Weighted cluster bounds for the spinless t–V model on a chain with triangles, pentagons and five sites per cell at n = 7/10

Spinless fermions move on an infinite one-dimensional lattice with sites A, B, C, D and E in each cell. Each cell's bonds, with the far end's cell offset in brackets, are of four types:
  α: A–D, B–D, B–E(1), E–A(1)
  β: C–D, C–E
  γ: D–E
  δ: C–C(1)
Coordination numbers are 2 for A and B, and 4 for C, D and E.

  H = Σ_bonds [−t T_ij + V n_i n_j],

with T_ij = c†_i c_j + h.c. and n_i = c†_i c_i. Here t = 1 and V = 6. There are n = 7/10 fermions per site, or 7/2 per cell, and e is the ground-state energy per site. How well do clusters of 2 to 14 sites bound e from below?

Bounds are rounded outwards (lower ones down, upper ones up), and levels are rounded down unless marked “about”. Unless stated otherwise, gaps and percentages come from the printed numbers.

Single bonds. Sharing each site's terms equally among its bonds writes H − μ Σ n_i, with μ = 24.6, as a sum of two-site operators h.
  α, 4 per cell (1 = A, 2 = D): h = −T_12 + 6 n_1 n_2 − 12.3 n_1 − 6.15 n_2. With N = 0 to 2 fermions the lowest levels are 0, −12.4586 and −12.45.
  β, 2 per cell (1 = C, 2 = D): h = −T_12 + 6 n_1 n_2 − 6.15(n_1 + n_2). The levels are 0, −7.15 and −6.3.
  γ, 1 per cell (1 = D, 2 = E): the same h as β.
  δ, 1 per cell (1 = C, 2 = C): the same h as β.
A cell has ⟨Σ n_i⟩ = 3.5, so e ≥ [4 × (−12.4586) + 2 × (−7.15) − 7.15 − 7.15 + 24.6 × 3.5]/5 ≥ 1.5331.

Upper bounds come from trial states. Uncorrelated sites, filled at random, have energy 4.704. A Hartree–Fock state in a doubled cell (densities that differ by up to 0.53 on equivalent sites) gives e ≤ 2.6344. Matrix-product states of bond dimension 16, 40 and 100 give e ≤ 2.6194, 2.6189 and 2.6188. A gap is the distance from a lower bound to 2.6188, relative to the energy 4.704 − 2.6188 = 2.0852 gained over the uncorrelated sites.

Anderson's clusters. Averaging a ground state over the lattice's symmetries keeps its energy and gives equivalent terms equal means. The equivalent sites are A ~ B and D ~ E. So if a cluster operator h has the same total coefficient, for each type of term, as one cell of H − μ Σ n_i, then 5e − 3.5μ = ⟨h⟩, which is at least the lowest level λ of h over all sectors of particle number. Each bound has its own best μ, and a cluster's means refer to a mixture of the lowest states of h with the right density. Several clusters (I, II, …) may share h, and then their λ add. In equal sharing, each of them counts once for every symmetric copy that it has per cell. The table gives the lower bound on e when each total is shared equally, and when the shares are optimized. Sites are named by position, so B1 is site B of cell 1.
row | sites | shape | bonds | largest sector | equal weights | optimized | gap | seconds
(a) | C0 D0 E0; A0 C0 D0; C0 D0 C1 | triangle; path; path | 2β 1γ; 1α 1β; 1β 1δ | 3 | −0.6478 | 2.4145 | 9.8% | 0.1
(b) | C0 D0 E0; B0 D0 E1; C0 D0 C1 | triangle; path; path | 2β 1γ; 2α; 1β 1δ | 3 | −0.1128 | 2.4162 | 9.7% | <0.1
(c) | A0 C0 D0 E0; C0 D0 E0 C1 | triangle, one dangling site; triangle, one dangling site | 1α 2β 1γ; 2β 1γ 1δ | 6 | −0.0485 | 2.4389 | 8.6% | <0.1
(d) | B0 C0 D0 E0 C1 | triangle, two dangling sites | 1α 2β 1γ 1δ | 10 | −0.1556 | 2.4433 | 8.4% | <0.1
(e) | B0 C0 D0 E0 C1 E1 | triangle, 5-ring | 2α 3β 1γ 1δ | 20 | 1.2125 | 2.5010 | 5.6% | <0.1
(f) | A0 B0 C0 D0 E0 C1 | triangle, three dangling sites | 2α 2β 1γ 1δ | 20 | −0.1386 | 2.4486 | 8.2% | <0.1
(g) | B0 C0 D0 E0 C1 D1 E1 | two triangles, 5-ring | 2α 4β 2γ 1δ | 35 | 0.3344 | 2.5067 | 5.4% | <0.1
(h) | B0 C0 C1 D1 E1 A2 C2 | triangle, four dangling sites | 2α 2β 1γ 2δ | 35 | −0.1784 | 2.4969 | 5.8% | 0.1
(i) | B0 C0 D0 E0 A1 C1 D1 E1 | two triangles, two 5-rings | 4α 4β 2γ 1δ | 70 | 2.5099 | 2.5099 | 5.2% | <0.1
(j) | B0 C0 D0 C1 D1 E1 A2 C2 | triangle, 5-ring, two dangling sites | 3α 3β 1γ 2δ | 70 | 0.4697 | 2.5490 | 3.3% | 0.3
(k) | A0 B0 C0 D0 E0 A1 C1 D1 E1 | two triangles, two 5-rings, one dangling site | 5α 4β 2γ 1δ | 126 | 2.1179 | 2.5099 | 5.2% | 0.3
(l) | B0 C0 D0 C1 D1 E1 A2 C2 D2 | triangle, two 5-rings | 4α 4β 1γ 2δ | 126 | 1.0891 | 2.5525 | 3.2% | 0.2
(m) | B0 C0 D0 E0 A1 B1 C1 D1 E1 A2 | two triangles, two 5-rings, two dangling sites | 6α 4β 2γ 1δ | 252 | 2.0355 | 2.5100 | 5.2% | 0.6
(n) | B0 C0 D0 E0 A1 B1 C1 D1 E1 C2 D2 E2 | three triangles, three 5-rings | 6α 6β 3γ 2δ | 924 | 1.6559 | 2.5870 | 1.5% | 2
(o) | B0 A1 B1 C1 D1 E1 A2 B2 C2 D2 E2 A3 | two triangles, two 5-rings, four dangling sites | 8α 4β 2γ 1δ | 924 | 2.4885 | 2.5104 | 5.2% | 0.7
(p) | A0 B0 C0 D0 E0 A1 B1 C1 D1 E1 A2 C2 D2 E2 | three triangles, four 5-rings, one dangling site | 9α 6β 3γ 2δ | 3432 | 2.1474 | 2.5902 | 1.4% | 13
(q) | B0 C0 A1 B1 C1 D1 E1 A2 B2 C2 D2 E2 A3 C3 | two triangles, two 5-rings, six dangling sites | 8α 4β 2γ 3δ | 3432 | 1.9656 | 2.5923 | 1.3% | 3
With equal weights (d), (f), (g), (h), (j), (k), (l), (m), (n), (o), (p) and (q) each lose to some smaller cluster. Optimized, (j) with 8 sites beats every equal-weight row. At equal size, optimized (j) beats (i), (l) beats (k) and (q) beats (p) despite having fewer bonds.

Number the sites as listed, from 1. Row (a) has bonds β 12 13, γ 23 in I, α 13, β 23 in II and β 12, δ 13 in III. Its optimized weights, at μ = 19.53, round to
  h on I = −1.7(T_12 + T_13)/2 − T_23 + 11.65(n_1 n_2 + n_1 n_3)/2 + 6 n_2 n_3 − 6.5 n_1 − 13.91(n_2 + n_3)/2.
  h on II = −4 T_13 + 24 n_1 n_3 − 39.06 n_1 − 25.06 n_3.
  h on III = −0.3 T_12 − T_13 + 0.35 n_1 n_2 + 6 n_1 n_3 − 6.67 n_1 − 6.36 n_3 − 0.09 n_2.
With 0, 1, 2, … fermions the lowest levels are about 0.00, −8.633, −8.632, −2.76 on I; 0.00, −40.122, −40.122, −40.120 on II; 0.00, −7.534, −7.527, −6.77 on III. The proved minima give e ≥ [−8.6326 − 40.1223 − 7.5340 + 19.53 × 3.5]/5 ≥ 2.4132. A separate certificate, not shown, has less rounded coefficients, and its own minima over all particle numbers give 2.4145.

Row (d) has bonds α 13, β 23 24, γ 34, δ 25. Its optimized weights, at μ = 20.23, round to
  h = −4 T_13 − 1.02 T_23 − 0.98 T_24 − T_34 − T_25 + 24 n_1 n_3 + 6.11 n_2 n_3 + 5.89 n_2 n_4 + 6 n_3 n_4 + 6 n_2 n_5 − 40.46 n_1 − 13.6 n_2 − 6.63 n_5 − 32.72 n_3 − 7.74 n_4.
The levels are about 0.00, −42.17, −55.63, −58.589, −58.586, −53.15. The proved minimum gives e ≥ [−58.5886 + 20.23 × 3.5]/5 ≥ 2.4432. A separate certificate with less rounded coefficients gives 2.4433.

Row (e) has bonds α 13 16, β 23 24 56, γ 34, δ 25. Its optimized weights, at μ = 19.52, round to
  h = −2.1 T_13 − 1.9 T_16 − 0.6 T_23 − 1.01 T_24 − 0.39 T_56 − T_34 − T_25 + 11.88 n_1 n_3 + 12.12 n_1 n_6 + 6.15 n_2 n_3 + 5.93 n_2 n_4 − 0.08 n_5 n_6 + 6 n_3 n_4 + 6 n_2 n_5 − 39.04 n_1 − 13.02 n_2 − 6.5 n_5 − 19.59 n_3 − 7.3 n_4 − 12.15 n_6.
The levels are about 0.00, −39.40, −52.78, −55.813, −55.818, −55.59, −49.60. The proved minimum gives e ≥ [−55.8179 + 19.52 × 3.5]/5 ≥ 2.5004. A separate certificate with less rounded coefficients gives 2.5010.

Row (l) has bonds α 13 16 67 79, β 23 45 46 89, γ 56, δ 24 48. In its certificate, at μ = 18.18, h is the sum over rows of the coefficient times the average of the operators.
operators | equal share | mean at equal shares (uncertified) | optimized coefficient, rounded
T_ij on α bonds, total −4:
  T_13, T_79 | 1/2 | 0.11 | −1.63
  T_16, T_67 | 1/2 | 0.11 | −2.37
T_ij on β bonds, total −2:
  T_23, T_89 | 1/2 | 0.23 | −0.19
  T_45 | 1/4 | 0.11 | −0.88
  T_46 | 1/4 | 0.01 | −0.93
n_i n_j on α bonds, total 24:
  n_1 n_3, n_7 n_9 | 1/2 | 0.35 | 13.2
  n_1 n_6, n_6 n_7 | 1/2 | 0.01 | 10.8
n_i n_j on β bonds, total 12:
  n_2 n_3, n_8 n_9 | 1/2 | 0.33 | −0.1
  n_4 n_5 | 1/4 | 0.03 | 6.01
  n_4 n_6 | 1/4 | 0.0004 | 6.09
n_i on C, total −18.18:
  n_2, n_8 | 2/3 | 0.97 | −5.35
  n_4 | 1/3 | 0.04 | −12.83
n_i on D and E, total −36.36:
  n_3, n_9 | 1/2 | 0.36 | −13.25
  n_5 | 1/4 | 0.99 | −6.06
  n_6 | 1/4 | 0.01 | −17.05
The terms that leave no choice add −T_56 − (T_24 + T_48)/2 + 6 n_5 n_6 + 6(n_2 n_4 + n_4 n_8)/2 − 36.36(n_1 + n_7)/2.
The levels are about 0.00, −19.50, −36.89, −49.84, −50.72, −50.868, −50.867, −50.867, −49.91, −42.90. The proved minimum gives e ≥ [−50.8679 + 18.18 × 3.5]/5 ≥ 2.5524. A separate certificate with less rounded coefficients gives 2.5525. Equal weights let ⟨n_5⟩ exceed ⟨n_6⟩ by 0.98, and the optimum brings both to about 0.42.

Reweighting (l) gains 1.4634, or 96% of its gap at equal weights. By the unrounded bounds of separate runs, reweighting only n_i gives 84% of that gain, only n_i n_j gives 37% and only T_ij gives 2%. Reweighting all but n_i gives 40%, all but n_i n_j gives 88% and all but T_ij gives 99%.

The gap 0.0663 of (l) splits among the terms of H by the difference of their uncertified means:
term | coefficient per site | mean in the bound | in the best trial state | part of the gap
T_ij on α bonds | −0.8 | 0.1219 | 0.0869 | 0.0280
T_ij on β bonds | −0.4 | 0.3184 | 0.3057 | 0.0051
T_ij on γ bonds | −0.2 | 0.8193 | 0.8122 | 0.0014
T_ij on δ bonds | −0.2 | 0.5461 | 0.3790 | 0.0334
n_i n_j on α bonds | 4.8 | 0.4133 | 0.4138 | 0.0024
n_i n_j on β bonds | 2.4 | 0.2599 | 0.2549 | −0.0120
n_i n_j on γ bonds | 1.2 | 0.0100 | 0.0103 | 0.0004
n_i n_j on δ bonds | 1.2 | 0.3591 | 0.3653 | 0.0074
These approximate parts add up to 0.0661.

Result: 2.5923 ≤ e ≤ 2.6188, a gap of 1.3%. The lower bound comes from row (q), by a separate certificate that is not shown.